N-representability conditions along a potential curve: starting from 6 electrons in 5 orbitals of the molecule C=CC(=C)S

We compare three geometries.
A. The molecule C₄H₆S (SMILES C=CC(=C)S, with its heavy atoms numbered from the left). Bond lengths in Å: C2–C3 1.45; C3–C4 1.33.
B. The molecule C₄H₆S, with its C2–C3 bond stretched from 1.45 to 2.40 Å. Bond lengths in Å: C3–C4 1.33.
C. The molecule C₄H₆S, with its C2–C3 bond stretched from 1.45 to 3.55 Å. Bond lengths in Å: C3–C4 1.33.

We keep 6 electrons in 5 atom-centred combinations of RHF/6-31G orbitals, and freeze the other 40. They are 1 = sp(C2→C3), 2 = sp(C3→C2), 3 = p(C3), 4 = p(C4), 5 = p(S).

H = Σ h_pq E_pq + ½ Σ (pq|rs)(E_pq E_rs − δ_qr E_ps), where E_pq = a_p†a_q + b_p†b_q, and a and b annihilate up and down electrons. Our bounds are for this finite model, defined by these rounded integrals, with h_pq = h_qp, (pq|rs) = (qp|rs) = (rs|pq) and all others zero. All energies are in millihartree. H leaves out the nuclear repulsion and the frozen electrons' energy, which change with the geometry, so only the gaps can be compared between geometries. Each integral is given at A/B/C.
h11 = −1969/−1475/−1149, h22 = −2376/−2085/−1971, h33 = −2197/−2020/−1967, h44 = −1608/−1549/−1518, h55 = −1728/−1684/−1661, h12 = −538/−133/−74, h34 = −126/−124/−123, h35 = −73/−79/−79, h45 = −1/−1/0
(11|11) = 823/635/541, (11|22) = 520/324/218, (11|33) = 387/257/185, (11|44) = 240/178/143, (11|55) = 199/162/136, (22|22) = 834/660/610, (22|33) = 625/555/529, (22|44) = 313/292/279, (22|55) = 251/241/234, (33|33) = 624/631/631, (33|44) = 328/329/329, (33|55) = 259/260/260, (44|44) = 584/604/604, (44|55) = 180/180/180, (55|55) = 474/476/476
(12|12) = 14/9/5, (13|13) = 3/1/2, (14|14) = 2/0/1, (15|15) = 0/0/1, (23|23) = 73/55/57, (24|24) = 1/2/2, (25|25) = 1/1/1, (34|34) = 6/5/5, (35|35) = 2/2/2
(11|12) = 14/−9/−11, (11|34) = −8/−3/−2, (11|35) = −3/0/0, (22|12) = 14/−6/−7, (22|34) = −20/−15/−14, (22|35) = −8/−6/−5, (22|45) = 2/1/1, (33|12) = −2/−12/−9, (33|34) = −14/−13/−12, (33|35) = −4/−5/−5, (33|45) = 2/2/2, (44|12) = −3/−5/−7, (44|34) = −11/−11/−11, (44|35) = −2/−2/−2, (44|45) = 4/4/4, (55|12) = 1/−1/−1, (55|34) = −2/−2/−2, (55|35) = 1/0/−1, (55|45) = 2/2/2
(12|34) = 1/1/0, (12|35) = 0/1/1, (13|14) = 1/0/0, (13|23) = 4/1/4, (13|24) = 0/0/−1, (14|23) = 3/1/0, (15|23) = 0/1/1, (23|24) = −6/−5/−5, (23|25) = −4/−3/−2

We want one set of conditions that bounds the energy E of the lowest singlet well at all three geometries. Which are needed where? The variational 2-RDM (two-electron reduced density matrix) lower bound, or bootstrap, is a semidefinite program. Its unknowns are the one- and two-body moments (expectation values), and it minimizes ⟨H⟩ under conditions that the true state meets. The moments that it finds, the minimizer, need not be those of any state. They can be taken real, and averaged over spin rotations and the changes of orbitals' signs that leave H unchanged. We start with the sum rules ⟨N⟩ = 6, ⟨E_pq N⟩ = 6⟨E_pq⟩ and ⟨S²⟩ = 0, and with ⟨O†O⟩ ≥ 0 for every O that removes two electrons (the P condition), adds two (Q) or moves one (G). At each step we try further conditions, going on to larger ones, up to a limit, if none gains much. We shortlist them by their results, and from that list keep the cheapest that lowers the largest gap at least two thirds as much as the best.

For orbital 1, say, α1 = a1†a1, β1 = b1†b1, α1′ = 1 − α1, n1 = E11, q1 = n1 − 1, S1 is its spin, and s1 projects on single occupation. Numbers are computed in floating point unless they are called proved. Proved bounds are rounded outwards. Unproved energies and gains can be off by 1 in their last digit, as we round them so that they add up. Working uses the printed numbers, an expectation value given without working uses the unrounded moments, and a 0 may be a small number rounded.

The upper bounds come from trial states. Their main configurations are given as the number of electrons in each orbital, with their weights rounded down.
At A, the lowest singlet eigenvector is at −8127.404, with 11112 37.2%, 02112 14.7%, 20112 13.0%, 11022 9.3%, 11202 7.6%, 02022 4.4%.
At B, the lowest singlet eigenvector is at −6840.927, with 11112 47.9%, 02112 11.8%, 11022 10.7%, 11202 8.7%, 20112 6.8%, 02022 3.8%.
At C, the lowest singlet eigenvector is at −6497.590, with 11112 52.3%, 02112 11.3%, 11022 10.7%, 11202 9.9%, 02022 3.9%, 20112 2.9%.

Step 1. P, Q and G leave gaps of 1.401, 2.970 and 4.000.

We look at A. We show a few of the moments, rounded, in units of 10⁻⁴. We mostly pick ones that differ a lot from the trial state's, or that a test below depends on.
moment | meaning | trial state | minimizer
S1·S2 | spin correlation of sp(C2→C3) and sp(C3→C2) | −4273 | −4317
S1·S3 | spin correlation of sp(C2→C3) and p(C3) | −165 | −193
S1·S4 | spin correlation of sp(C2→C3) and p(C4) | 156 | 200
S2·S3 | spin correlation of sp(C3→C2) and p(C3) | 156 | 193
S2·S4 | spin correlation of sp(C3→C2) and p(C4) | −165 | −200
E31E32 | electrons from sp(C2→C3) to p(C3) and from sp(C3→C2) to p(C3) | −27 | −139
E32E42 | electrons from sp(C3→C2) to p(C3) and from sp(C3→C2) to p(C4) | 36 | 176
Against the trial state, the minimizer changes the terms of H that move no electrons by −2.77. Among the others, it saves most on moving two electrons from sp(C3→C2) to p(C3) and p(C4) (−0.17), then two electrons from sp(C2→C3) and sp(C3→C2) to p(C3) (−0.09), then a pair from sp(C2→C3) to sp(C3→C2) (−0.06).

To find the numbered tests, we scan thousands of simple inequalities at the minimizer, and pick a few that it breaks, favouring short ones with a large estimated gain.

Erdahl's T1 condition is ⟨O†O + OO†⟩ ≥ 0 for any sum O of products of three annihilators. The three-body terms cancel.
(1) This tests the spins and occupations of sp(C2→C3), sp(C3→C2) and p(C4) with the T1 operators u = a1a2b4 and v = b1a2a4, writing (u,v) for ⟨u†v + vu†⟩.
(u,u) = ⟨α1α2β4 + α1′α2′β4′⟩ = ⟨¼ + ¼ q1q2 + ¼ q1q4 + ¼ q2q4 + ⅓ S1·S2 − ⅓ S1·S4 − ⅓ S2·S4⟩ = 2500 + ¼(−4244) + ¼(−241) + ¼(241) + ⅓(−4317) − ⅓(200) − ⅓(−200) = 0
(v,v) = ⟨β1α2α4 + β1′α2′α4′⟩ = ⟨¼ + ¼ q1q2 + ¼ q1q4 + ¼ q2q4 − ⅓ S1·S2 − ⅓ S1·S4 + ⅓ S2·S4⟩ = 2500 + ¼(−4244) + ¼(−241) + ¼(241) − ⅓(−4317) − ⅓(200) + ⅓(−200) ≈ 2745
(u,v) = ⟨−a1†b4†b1a4⟩ = ⟨⅔ S1·S4⟩ = ⅔(200) ≈ 133
For O = 20u − v, (O,O) = 400(0) + 2745 − 40(133) = −2575, which is impossible. The trial state gives 1002.

We look at B.
moment | meaning | trial state | minimizer
S1·S2 | spin correlation of sp(C2→C3) and sp(C3→C2) | −5303 | −5384
S1·S4 | spin correlation of sp(C2→C3) and p(C4) | 401 | 498
S2·S3 | spin correlation of sp(C3→C2) and p(C3) | 393 | 480
E32² | a pair from sp(C3→C2) to p(C3) | −65 | −81
E32E42 | electrons from sp(C3→C2) to p(C3) and from sp(C3→C2) to p(C4) | 41 | 374
Against the trial state, the minimizer changes the terms of H that move no electrons by −5.11. Among the others, it saves most on moving two electrons from sp(C3→C2) to p(C3) and p(C4) (−0.33).

T2 is like T1, but for products of a creator followed by two annihilators.
(2) This tests the amplitude for moving two electrons from sp(C2→C3) and p(C3) to sp(C3→C2) and p(C4) with the T2 operators u = a3†a1a2, v = b3†b1a2 and w = b4†a1b1.
(u,u) = ⟨α1α2α3′ + α1′α2′α3⟩ = ⟨¼ + ¼ q1q2 − ¼ q1q3 − ¼ q2q3 + ⅓ S1·S2 − ⅓ S1·S3 − ⅓ S2·S3⟩ = 0
(v,v) = ⟨β1α2β3′ + β1′α2′β3⟩ = ⟨¼ + ¼ q1q2 − ¼ q1q3 − ¼ q2q3 − ⅓ S1·S2 − ⅓ S1·S3 + ⅓ S2·S3⟩ = 3910
(w,w) = ⟨α1β1β4′ + α1′β1′β4⟩ = ⟨½ − ½ s1 − ½ q1q4⟩ = 1594
(u,v) = ⟨a1†b3†b1a3⟩ = ⟨−⅔ S1·S3⟩ = 320
(u,w) = ⟨a2†b4†b1a3⟩ = ⟨⅙ E21E43 + ⅓ E41E23⟩ = 136
(v,w) = ⟨a2†b4†b3a1⟩ = ⟨⅓ E21E43 + ⅙ E41E23⟩ = 2281
For O = 6u − v + w, (O,O) = 36(0) + 3910 + 1594 − 12(320) + 12(136) − 2(2281) = −1266, which is impossible. The trial state gives 324. Mixing in 1266/1590 ≈ 80% of the trial state would repair it, so alone it can close at most that much of the gap.

We look at C.
moment | meaning | trial state | minimizer
S1·S2 | spin correlation of sp(C2→C3) and sp(C3→C2) | −5737 | −5832
S1·S4 | spin correlation of sp(C2→C3) and p(C4) | 550 | 622
S2·S3 | spin correlation of sp(C3→C2) and p(C3) | 537 | 606
S3·S4 | spin correlation of p(C3) and p(C4) | −4917 | −5057
E32² | a pair from sp(C3→C2) to p(C3) | −78 | −141
Against the trial state, the minimizer changes the terms of H that move no electrons by −5.84. Among the others, it saves most on moving a pair from sp(C3→C2) to p(C3) (−0.36), then two electrons from sp(C3→C2) to p(C3) and p(C4) (−0.32), then two electrons from sp(C2→C3) and sp(C3→C2) to p(C3) (−0.31).

(3) This tests the spins and occupations of sp(C2→C3), sp(C3→C2) and p(C4) with the T2 operators u = b2†a1a2 and v = b4†a1a4.
(u,u) = ⟨α1α2β2′ + α1′α2′β2⟩ = ⟨½ s2 + ⅔ S1·S2⟩ = ½(7784) + ⅔(−5832) = 4
(v,v) = ⟨α1α4β4′ + α1′α4′β4⟩ = ⟨½ s4 + ⅔ S1·S4⟩ = ½(7129) + ⅔(622) ≈ 3979
(u,v) = ⟨−a2†b4†b2a4⟩ = ⟨⅔ S2·S4⟩ = ⅔(−640) ≈ −427
For O = 9u + v, (O,O) = 81(4) + 3979 + 18(−427) = −3383, which is impossible. The trial state gives 958. So alone it can close at most 3383/4341 ≈ 78% of the gap.

(4) This tests the amplitude for moving two electrons from sp(C2→C3) and p(C3) to sp(C3→C2) and p(C4) with the T1 operators u = a1a2b3, v = a1b2a3 and w = a2b2a4.
(u,u) = ⟨α1α2β3 + α1′α2′β3′⟩ = ⟨¼ + ¼ q1q2 + ¼ q1q3 + ¼ q2q3 + ⅓ S1·S2 − ⅓ S1·S3 − ⅓ S2·S3⟩ = 4
(v,v) = ⟨α1β2α3 + α1′β2′α3′⟩ = ⟨¼ + ¼ q1q2 + ¼ q1q3 + ¼ q2q3 − ⅓ S1·S2 + ⅓ S1·S3 − ⅓ S2·S3⟩ = 3487
(w,w) = ⟨α2β2α4 + α2′β2′α4′⟩ = ⟨½ − ½ s2 + ½ q2q4⟩ = 1306
(u,v) = ⟨−a2†b3†b2a3⟩ = ⟨⅔ S2·S3⟩ = 404
(u,w) = ⟨a4†b2†b3a1⟩ = ⟨⅙ E21E43 + ⅓ E41E23⟩ = 142
(v,w) = ⟨a2†a4†a3a1⟩ = ⟨⅙ E21E43 − ⅙ E41E23⟩ = 1934
For O = 4u − v + w, (O,O) = 16(4) + 3487 + 1306 − 8(404) + 8(142) − 2(1934) = −1107, which is impossible. The trial state gives 392. So alone it can close at most 1107/1499 ≈ 74% of the gap.

T2′ extends T2 by letting each of its two squares add its own single annihilators, on any of the same orbitals, to O. Braces limit O to some orbitals. Three sets in braces give the orbitals for each of O's three factors. Doublet or quartet limits O to that spin.
A condition's cost is its number of Lagrange multipliers: one for an equation or inequality, and r(r + 1)/2 for each spin block with r rows, which makes 1000 for P, Q and G. Its gain is the rise in the bound when we add it and solve again.
To search for good orbitals for a type of condition, we estimate the gains of many choices at one geometry, solve with up to three of the most promising, and list the best at that geometry. Other candidates may just take the orbitals of a numbered test. In all we solve with 17 conditions, and list 12.
condition | cost | gain at A | gain at B | gain at C | largest gap
(2) alone | 1 | 0.075 | 0.839 | 0.480 | 3.520
(3) alone | 1 | 0.000 | 0.709 | 0.887 | 3.113
(4) alone | 1 | 0.003 | 1.025 | 0.849 | 3.151
T2 on {3,4,5}†{1}{2} | 27 | 0.448 | 0.980 | 0.918 | 3.082
T1 on {1,2,4} | 37 | 0.417 | 0.862 | 0.845 | 3.155
quartet T1 | 55 | 0.000 | 0.000 | 0.000 | 4.000
(3) for every choice of orbitals | 60 | 0.000 | 0.709 | 0.887 | 3.113
T2′ on {1,2} | 81 | 0.001 | 0.000 | 0.000 | 4.000
T2 on {3,4,5}†{1,2}{1,2} | 84 | 0.850 | 1.886 | 2.250 | 1.750
doublet T1 on {1,2}{2,3}{1,2,4} | 91 | 0.938 | 1.798 | 2.231 | 1.769
(2) for every choice of orbitals | 120 | 0.112 | 0.892 | 0.500 | 3.500
(4) for every choice of orbitals | 120 | 0.015 | 1.100 | 0.879 | 3.121
We keep T2 on {3,4,5}†{1,2}{1,2}, and the gaps become 0.551, 1.084 and 1.750.

Step 2. The largest gap is at C.
moment | meaning | trial state | minimizer
q1q3 | excess electrons in sp(C2→C3) times excess electrons in p(C3) | 265 | 357
q2q3 | excess electrons in sp(C3→C2) times excess electrons in p(C3) | −272 | −400
q2q4 | excess electrons in sp(C3→C2) times excess electrons in p(C4) | 310 | 365
E32² | a pair from sp(C3→C2) to p(C3) | −78 | −225
E31E42 | electrons from sp(C2→C3) to p(C3) and from sp(C3→C2) to p(C4) | 192 | 494

(5) This tests the amplitude for moving two electrons from sp(C2→C3) and sp(C3→C2) to p(C3) and p(C4) with the T2 operators u = b4†a1a2, v = b1†a2a3 and w = b2†a2a3.
(u,u) = ⟨α1α2β4′ + α1′α2′β4⟩ = ⟨¼ + ¼ q1q2 − ¼ q1q4 − ¼ q2q4 + ⅓ S1·S2 + ⅓ S1·S4 + ⅓ S2·S4⟩ = 3
(v,v) = ⟨β1′α2α3 + β1α2′α3′⟩ = ⟨¼ − ¼ q1q2 − ¼ q1q3 + ¼ q2q3 + ⅓ S1·S2 + ⅓ S1·S3 + ⅓ S2·S3⟩ = 941
(w,w) = ⟨α2β2′α3 + α2′β2α3′⟩ = ⟨½ s2 + ⅔ S2·S3⟩ = 4235
(u,v) = ⟨a3†b4†b1a1⟩ = ⟨½ E31E41⟩ = 33
(u,w) = ⟨a3†b4†b2a1⟩ = ⟨⅓ E31E42 + ⅙ E41E32⟩ = 214
(v,w) = ⟨b2†b1 − b2†b1α2 − b2†b1α3⟩ = ⟨⅙ E21 − ½ E21n2 − ⅓ E21q3 − ⅙ E31E23⟩ = −671
For O = 19u − v − w, (O,O) = 361(3) + 941 + 4235 − 38(33) − 38(214) + 2(−671) = −4469, which is impossible. The trial state gives 1474.

(6) This tests the amplitude for moving two electrons from sp(C2→C3) and sp(C3→C2) to p(C3) and p(C4) with the T1 operators u = a1b1a2, v = a1b3a4 and w = a1a4b4.
(u,u) = ⟨α1β1α2 + α1′β1′α2′⟩ = ⟨½ − ½ s1 + ½ q1q2⟩ = −1, which is already impossible
(v,v) = ⟨α1β3α4 + α1′β3′α4′⟩ = ⟨¼ + ¼ q1q3 + ¼ q1q4 + ¼ q3q4 − ⅓ S1·S3 + ⅓ S1·S4 − ⅓ S3·S4⟩ = 3850
(w,w) = ⟨α1α4β4 + α1′α4′β4′⟩ = ⟨½ − ½ s4 + ½ q1q4⟩ = 1281
(u,v) = ⟨a4†b3†b1a2⟩ = ⟨⅓ E31E42 + ⅙ E41E32⟩ = 214
(u,w) = ⟨−a4†b4†b1a2⟩ = ⟨−½ E41E42⟩ = 79
(v,w) = ⟨b4†b3 − b4†b3α1 − b4†b3α4⟩ = ⟨⅙ E43 − ½ E43n4 − ⅓ E43q1 − ⅙ E13E41⟩ = 124
For O = 20u − v − w, (O,O) = 400(−1) + 3850 + 1281 − 40(214) − 40(79) + 2(124) = −6741, which is impossible. The trial state gives 2189. So alone it can close at most 6741/8930 ≈ 75% of the gap.

We solve with 13 conditions, and list 9.
condition | cost | gain at A | gain at B | gain at C | largest gap
(6) alone | 1 | 0.000 | 0.043 | 0.210 | 1.540
(5) with any coefficients | 6 | 0.034 | 0.063 | 0.158 | 1.592
T2 on {1,2} | 39 | 0.000 | 0.000 | 0.000 | 1.750
quartet T1 | 55 | 0.000 | 0.000 | 0.000 | 1.750
T2′ on {1,2} | 81 | 0.000 | 0.000 | 0.000 | 1.750
doublet T1 on {1,3}{1,4}{1,2,4} | 91 | 0.136 | 0.183 | 0.401 | 1.349
(5) for every choice of orbitals | 120 | 0.000 | 0.035 | 0.156 | 1.594
(6) for every choice of orbitals | 120 | 0.000 | 0.043 | 0.210 | 1.540
T2 on {1,4}†{1,2}{2,3} | 126 | 0.051 | 0.052 | 0.126 | 1.624
We keep doublet T1 on {1,3}{1,4}{1,2,4}, and the gaps become 0.415, 0.901 and 1.349.

Step 3. The largest gap is at C.
moment | meaning | trial state | minimizer
s2 | sp(C3→C2) singly occupied | 7766 | 7739
q1q3 | excess electrons in sp(C2→C3) times excess electrons in p(C3) | 265 | 328
q2q3 | excess electrons in sp(C3→C2) times excess electrons in p(C3) | −272 | −355
E35 | an electron from p(S) to p(C3) | 2389 | 2422
E42E13 | electrons from sp(C3→C2) to p(C4) and from p(C3) to sp(C2→C3) | −3406 | −3273

(7) This tests the amplitude for moving two electrons from sp(C3→C2) and p(C3) to sp(C2→C3) and p(C4) with the T2 operators u = b2†a1a2, v = b3†a1a3 and w = b4†a2a3.
(u,u) = ⟨α1α2β2′ + α1′α2′β2⟩ = ⟨½ s2 + ⅔ S1·S2⟩ = 50
(v,v) = ⟨α1α3β3′ + α1′α3′β3⟩ = ⟨½ s3 + ⅔ S1·S3⟩ = 3021
(w,w) = ⟨α2α3β4′ + α2′α3′β4⟩ = ⟨¼ + ¼ q2q3 − ¼ q2q4 − ¼ q3q4 + ⅓ S2·S3 + ⅓ S2·S4 + ⅓ S3·S4⟩ = 1333
(u,v) = ⟨−a2†b3†b2a3⟩ = ⟨⅔ S2·S3⟩ = 370
(u,w) = ⟨a1†b4†b2a3⟩ = ⟨⅙ E12E43 + ⅓ E42E13⟩ = −103
(v,w) = ⟨−a1†b4†b3a2⟩ = ⟨−⅓ E12E43 − ⅙ E42E13⟩ = −1430
For O = 17u − 3v − 2w, (O,O) = 289(50) + 9(3021) + 4(1333) − 102(370) − 68(−103) + 12(−1430) = −925, which is impossible. The trial state gives 2072. So alone it can close at most 925/2997 ≈ 31% of the gap.

We can ask that a few orbitals have a positive reduced density matrix, with only the electron numbers and spins that the other orbitals can complete. Its higher moments are new unknowns, shared with any other condition on those orbitals.
We solve with 27 conditions, and list 10. From a long list like this one we also drop some at random, but never the best of all at that geometry.
condition | cost | gain at A | gain at B | gain at C | largest gap
(7) alone | 1 | 0.000 | 0.000 | 0.014 | 1.335
T2 on {1,2} | 39 | 0.000 | 0.000 | 0.000 | 1.349
T2′ on {1,2} | 81 | 0.000 | 0.000 | 0.000 | 1.349
doublet T1 on {1,2}{1,2}{2,3,4,5} | 105 | 0.139 | 0.200 | 0.319 | 1.030
(7) for every choice of orbitals | 120 | 0.000 | 0.000 | 0.014 | 1.335
T1 on {1,2,3,4} | 220 | 0.137 | 0.151 | 0.164 | 1.185
density matrix of {1,2,3,4} | 475 | 0.401 | 0.840 | 1.270 | 0.079
T2′ on {1,2,3} | 606 | 0.185 | 0.186 | 0.281 | 1.068
all of T1 | 875 | 0.367 | 0.567 | 0.913 | 0.436
quartet T2 | 1275 | 0.376 | 0.588 | 0.941 | 0.408
We keep the density matrix of {1,2,3,4}, and the gaps become 0.014, 0.061 and 0.079.

The non-parallelity error, the largest gap less the smallest, has gone from 2.599 to 0.065. For comparison, P, Q and G would leave 0.048, 0.334 and 0.436 with all of T1 at a cost of 875, or 0.003, 0.070 and 0.091 with all of T2′ at a cost of 10455.

For the conditions that we kept, the Lagrange multipliers write H as a constant plus terms with nonnegative expectation values (a sum-of-squares certificate, too long to print). Rounding them and the trial states, checking in exact arithmetic and rounding the result outwards proves −8127.418 ≤ E(A) ≤ −8127.403, −6840.988 ≤ E(B) ≤ −6840.927 and −6497.670 ≤ E(C) ≤ −6497.590.
Evaluating the certificate in the trial state shows where the remaining gap at C is, rounded so as to add up: 0.005 in P, 0.025 in Q, 0.044 in G and 0.005 in the density matrix of {1,2,3,4}. The other conditions have under 0.001 each.